A trapped atom with Weyl spin–orbit coupling

A spin-½ particle in three continuum dimensions has H = ½p² + ½r² + 2σ·p, with Pauli matrices σ and ħ = m = 1. Enclose E, the second level of total angular momentum J = 1/2.

Bounds, including intermediate ones, are rounded outwards (lower ones down, upper ones up). Relative gaps and percentages come from the printed numbers.

The oscillator states (n, ℓ) in this sector have ℓ = 0 or 1, and energy 2n + ℓ + 3/2. The term in σ·p joins (n, 0) to (n, 1), with the squared element 4(n + 3/2), and (n, 1) to (n + 1, 0), with 4(n + 1). The sector is a chain with energies aᵢ and bonds bᵢ from i to i + 1:
i | n, ℓ | aᵢ | bᵢ²
0 | 0, 0 | 1.5 | 6
1 | 0, 1 | 2.5 | 4
2 | 1, 0 | 3.5 | 10
3 | 1, 1 | 4.5 | 8
4 | 2, 0 | 5.5 | 14
5 | 2, 1 | 6.5 | 12
6 | 3, 0 | 7.5 | 18
7 | 3, 1 | 8.5 | 16
8 | 4, 0 | 9.5 | 22
9 | 4, 1 | 10.5 | 20
10 | 5, 0 | 11.5 | 26
11 | 5, 1 | 12.5 | 24
12 | 6, 0 | 13.5 | 30
13 | 6, 1 | 14.5 | 28

Cutting the chain gives upper bounds. For lower bounds, Cauchy–Schwarz trades each bond b of the tail for shifts −w and −b²/w of its two sites. If the tail then stays above ε, there are at most as many levels below ε as negative pivots dᵢ = aᵢ − ε − bᵢ²/dᵢ₊₁.

Keep 6 sites, with w alternating between 2.6 and 3 from b₅ on. Site 6 becomes 7.5 − 3 − 12/2.6 ≥ −0.12, and site 7 becomes 8.5 − 2.6 − 18/3 ≥ −0.10. Every two sites these rise by 0.46 and 0.67. At ε = −0.20:
  d₅ = 6.7 − 2.6 ≈ 4.10
  d₄ = 5.7 − 14/4.10 ≈ 2.28537
  d₃ = 4.7 − 8/2.28537 ≈ 1.1995
  d₂ = 3.7 − 10/1.1995 ≈ −4.637
  d₁ = 2.7 + 4/4.637 ≈ 3.563
  d₀ = 1.7 − 6/3.563 ≈ 0.016
With one negative pivot, E ≥ −0.20. The plain cut at ε = 0.13 has
  d₅ = 6.37
  d₄ = 5.37 − 14/6.37 ≈ 3.172
  d₃ = 4.37 − 8/3.172 ≈ 1.848
  d₂ = 3.37 − 10/1.848 ≈ −2.04
  d₁ = 2.37 + 4/2.04 ≈ 4.33
  d₀ = 1.37 − 6/4.33 ≈ −0.016
With two negative pivots, E ≤ 0.13.

Keep 12 sites, with w alternating between 2.2 and 2.5 from b₁₁ on. Site 12 becomes 13.5 − 2.5 − 24/2.2 ≥ 0.09090, and site 13 becomes 14.5 − 2.2 − 30/2.5 ≥ 0.30000. Every two sites these rise by 0.18 and 0.40. At ε = −0.17013:
  d₁₁ = 12.67013 − 2.2 ≈ 10.47
  d₁₀ = 11.67013 − 26/10.47 ≈ 9.187
  d₉ = 10.67013 − 20/9.187 ≈ 8.4931
  d₈ = 9.67013 − 22/8.4931 ≈ 7.0798
  d₇ = 8.67013 − 16/7.0798 ≈ 6.4102
  d₆ = 7.67013 − 18/6.4102 ≈ 4.8621
  d₅ = 6.67013 − 12/4.8621 ≈ 4.20206
  d₄ = 5.67013 − 14/4.20206 ≈ 2.33843
  d₃ = 4.67013 − 8/2.33843 ≈ 1.24903
  d₂ = 3.67013 − 10/1.24903 ≈ −4.33608
  d₁ = 2.67013 + 4/4.33608 ≈ 3.592622
  d₀ = 1.67013 − 6/3.592622 ≈ 0.000041
With one negative pivot, E ≥ −0.17013. The plain cut at ε = −0.16977 has
  d₁₁ = 12.66977
  d₁₀ = 11.66977 − 26/12.66977 ≈ 9.6176411926
  d₉ = 10.66977 − 20/9.6176411926 ≈ 8.5902580283
  d₈ = 9.66977 − 22/8.5902580283 ≈ 7.108729351
  d₇ = 8.66977 − 16/7.108729351 ≈ 6.419016144
  d₆ = 7.66977 − 18/6.419016144 ≈ 4.865601947
  d₅ = 6.66977 − 12/4.865601947 ≈ 4.203477005
  d₄ = 5.66977 − 14/4.203477005 ≈ 2.33919391
  d₃ = 4.66977 − 8/2.33919391 ≈ 1.2497885
  d₂ = 3.66977 − 10/1.2497885 ≈ −4.331584
  d₁ = 2.66977 + 4/4.331584 ≈ 3.5932197
  d₀ = 1.66977 − 6/3.5932197 ≈ −0.000042
With two negative pivots, E ≤ −0.16977.

In exact arithmetic, with gaps relative to the oscillator energy 1:
sites | first w | lower | upper | relative gap | seconds
2 | 2.1 | −1.3 | 4.6 | 5.9 | 0.03
3 | 3.3 | −1.1 | 2.7 | 3.8 | 0.03
4 | 3 | −0.7 | 1.1 | 1.8 | 0.03
5 | 3.7 | −0.29 | 0.47 | 0.76 | 0.03
6 | 2.6 | −0.20 | 0.13 | 0.33 | 0.04
8 | 2.3 | −0.172 | −0.116 | 0.056 | 0.03
10 | 2.2 | −0.1703 | −0.1645 | 0.0058 | 0.03
12 | 2.2 | −0.17013 | −0.16977 | 3.6e-4 | 0.04
15 | 2.4 | −0.1701065 | −0.1701042 | 2.3e-6 | 0.04
18 | 2.1 | −0.1701064147 | −0.1701064085 | 6.2e-9 | 0.04

The eigenstate's weights on sites 0 to 11 are about 0.22371, 0.10400, 0.02212, 0.14182, 0.20748, 0.16450, 0.08350, 0.03657, 0.01167, 0.00356, 8.4e-4 and 2.0e-4 (uncertified). Second-order perturbation theory from site 1 gives 2.5 + 6/1 − 4/1 ≈ 4.500, which is above the best upper bound by 467% of 1.

The lowest level at four values of J:
J | without σ·p | lower | upper
1/2 | 1.5 | −1.32489 | −1.32488
3/2 | 2.5 | −0.96247 | −0.96245
5/2 | 3.5 | −0.50001 | −0.49999
7/2 | 4.5 | 0.02666 | 0.02667
Of these, J = 1/2 is the lowest.